Anticommuting sets for the transverse-field Ising model on an infinite chain of period three

Each site has a spin ½ with Pauli matrices X, Y, Z, and a string is a product of these. H is the sum of h over all shifts of the site numbers by multiples of 3. Enclose the ground-state energy per cell, e₀, for
  (a) h = −3Z₁Z₂ − Z₂Z₃ − 2Z₃Z₄ − 2X₁ − 5X₂ − 2X₃
  (b) h = −2Z₁Z₂ − 2Z₂Z₃ − 2Z₃Z₄ − X₁ − X₂ − 2X₃
  (c) h = Z₁Z₂ + 3Z₂Z₃ + 2Z₃Z₄ − X₁ − X₂ − 3X₃

Bounds are rounded outwards (lower ones down, upper ones up). Percentages come from the rounded numbers as printed.

(a) Giving each term its own lowest eigenvalue, e₀ ≥ −15. After averaging the state over shifts, a string and its shifts have the same mean. These terms anticommute:
  Z₁Z₂ with X₁, X₂
  Z₂Z₃ with X₂, X₃
  Z₃Z₄ with X₃, X₄
A sum Σ aP of mutually anticommuting strings squares to Σ a², so it is at least −√(Σ a²). Splitting the terms into such groups,
  −5X₂ − 3Z₁Z₂ ≥ −√(25 + 9) = −√34
  −2X₃ − Z₂Z₃ ≥ −√(4 + 1) = −√5
  −2X₄ − 2Z₃Z₄ ≥ −√(4 + 4) = −2√2
and e₀ ≥ −2√2 − √5 − √34 ≥ −10.8955.

Putting a = ⟨P⟩ gives Σ⟨P⟩² ≤ 1 on any such set. These inequalities can be added with weights, even where the sets overlap. The weighted sets
  2 × {Z₁Z₂, X₁}
  7 × {Z₁Z₂, X₂}
  3 × {Z₂Z₃, X₂}
  4 × {Z₃Z₄, X₃}
  2 × {Z₃Z₄, X₄}
add up to 9⟨Z₁Z₂⟩² + 3⟨Z₂Z₃⟩² + 6⟨Z₃Z₄⟩² + 4⟨X₁⟩² + 10⟨X₂⟩² + 4⟨X₃⟩² ≤ 18. By Cauchy–Schwarz, with each squared coupling divided by its coefficient in that sum,
  ⟨h⟩² ≤ 18·(9/9 + 1/3 + 4/6 + 4/4 + 25/10 + 4/4) = 117,
so e₀ ≥ −3√13 ≥ −10.8167.

For an upper bound, start from the state with X₁ = X₂ = X₃ = 1, repeated every three sites. With c = cos θ and s = sin θ, U = exp(iθG/2) has U†PU = cP + i·sPG if P anticommutes with G. Apply U, with all its repeats, in turn for
  G = Y₁Z₂, c₁ = 12/13, s₁ = 5/13
  G = Y₃Z₄, c₂ = 15/17, s₂ = 8/17
Only products of the fixed strings have nonzero means in the starting state, so ⟨Z₁Z₂⟩ = s₁ = 5/13, ⟨Z₂Z₃⟩ = 0, ⟨Z₃Z₄⟩ = s₂ = 8/17, ⟨X₁⟩ = c₁c₂ = 180/221, ⟨X₂⟩ = c₁ = 12/13, ⟨X₃⟩ = c₂ = 15/17. This gives ⟨h⟩ = −3·(5/13) − 2·(8/17) − 2·(180/221) − 5·(12/13) − 2·(15/17) = −2233/221 ≤ −10.1040.

Hence −10.8167 ≤ e₀ ≤ −10.1040, a gap of 7.1% of the trial energy's depth below the spectrum's mean (at 0). A ring of 12 sites gives −10.213 (uncertified).

(b) Term by term, e₀ ≥ −10. Grouping the terms,
  −X₁ − 2Z₁Z₂ ≥ −√(1 + 4) = −√5
  −X₂ − 2Z₂Z₃ ≥ −√(1 + 4) = −√5
  −2X₃ − 2Z₃Z₄ ≥ −√(4 + 4) = −2√2
and e₀ ≥ −2√2 − 2√5 ≥ −7.3006.

The weighted sets
  3 × {Z₁Z₂, X₁}
  1 × {Z₁Z₂, X₂}
  2 × {Z₂Z₃, X₂}
  2 × {Z₂Z₃, X₃}
  4 × {Z₃Z₄, X₃}
add up to 4⟨Z₁Z₂⟩² + 4⟨Z₂Z₃⟩² + 4⟨Z₃Z₄⟩² + 3⟨X₁⟩² + 3⟨X₂⟩² + 6⟨X₃⟩² ≤ 12. By Cauchy–Schwarz,
  ⟨h⟩² ≤ 12·(4/4 + 4/4 + 4/4 + 1/3 + 1/3 + 4/6) = 52,
so e₀ ≥ −2√13 ≥ −7.2112.

For an upper bound, take these blocks side by side (unnormalized, with Z = 1 on ↑), repeated every three sites:
  7|↑⟩ + |↓⟩ on site 1, with ⟨X₁⟩ = 7/25, ⟨Z₁⟩ = 24/25
  7|↑⟩ + |↓⟩ on site 2, with ⟨X₂⟩ = 7/25, ⟨Z₂⟩ = 24/25
  4|↑⟩ + |↓⟩ on site 3, with ⟨X₃⟩ = 8/17, ⟨Z₃⟩ = 15/17
A term's mean is the product of its parts' means in the blocks. This gives ⟨h⟩ = −2·(24/25)·(24/25) − 2·(24/25)·(15/17) − 2·(15/17)·(24/25) − 7/25 − 7/25 − 2·(8/17) ≤ −6.7326.

Hence −7.2112 ≤ e₀ ≤ −6.7326, a gap of 7.1% of the trial energy's depth below the spectrum's mean (at 0). A ring of 12 sites gives −6.752.

(c) Term by term, e₀ ≥ −11. Grouping the terms,
  −X₂ + Z₁Z₂ ≥ −√(1 + 1) = −√2
  −3X₃ + 3Z₂Z₃ ≥ −√(9 + 9) = −3√2
  −X₄ + 2Z₃Z₄ ≥ −√(1 + 4) = −√5
and e₀ ≥ −4√2 − √5 ≥ −7.8930.

The weighted sets
  4 × {Z₁Z₂, X₁}
  5 × {Z₂Z₃, X₂}
  7 × {Z₂Z₃, X₃}
  7 × {Z₃Z₄, X₃}
  1 × {Z₃Z₄, X₄}
add up to 4⟨Z₁Z₂⟩² + 12⟨Z₂Z₃⟩² + 8⟨Z₃Z₄⟩² + 5⟨X₁⟩² + 5⟨X₂⟩² + 14⟨X₃⟩² ≤ 24. By Cauchy–Schwarz,
  ⟨h⟩² ≤ 24·(1/4 + 9/12 + 4/8 + 1/5 + 1/5 + 9/14) = 2136/35,
so e₀ ≥ −7.8121.

For an upper bound, take these blocks side by side, repeated every six sites:
  5|↑⟩ + |↓⟩ on site 1, with ⟨X₁⟩ = 5/13, ⟨Z₁⟩ = 12/13
  |↑↑⟩ + |↑↓⟩ + 7|↓↑⟩ + 2|↓↓⟩ on sites 2 and 3, with ⟨X₂⟩ = 18/55, ⟨Z₂⟩ = −51/55, ⟨X₃⟩ = 6/11, ⟨Z₃⟩ = 9/11, ⟨Z₂Z₃⟩ = −9/11
  |↑⟩ + 5|↓⟩ on site 4, with ⟨X₄⟩ = 5/13, ⟨Z₄⟩ = −12/13
  2|↑↑⟩ + 7|↑↓⟩ + |↓↑⟩ + |↓↓⟩ on sites 5 and 6, with ⟨X₅⟩ = 18/55, ⟨Z₅⟩ = 51/55, ⟨X₆⟩ = 6/11, ⟨Z₆⟩ = ⟨Z₅Z₆⟩ = −9/11
The terms of h and of its shift by 3 give e₀ ≤ [(12/13)·(−51/55) + 3·(−9/11) + 2·(9/11)·(−12/13) − 5/13 − 18/55 − 3·(6/11) + (−12/13)·(51/55) + 3·(−9/11) + 2·(−9/11)·(12/13) − 5/13 − 18/55 − 3·(6/11)]/2 = −466/65 ≤ −7.1692.

Hence −7.8121 ≤ e₀ ≤ −7.1692, a gap of 9.0% of the trial energy's depth below the spectrum's mean (at 0). A ring of 12 sites gives −7.206.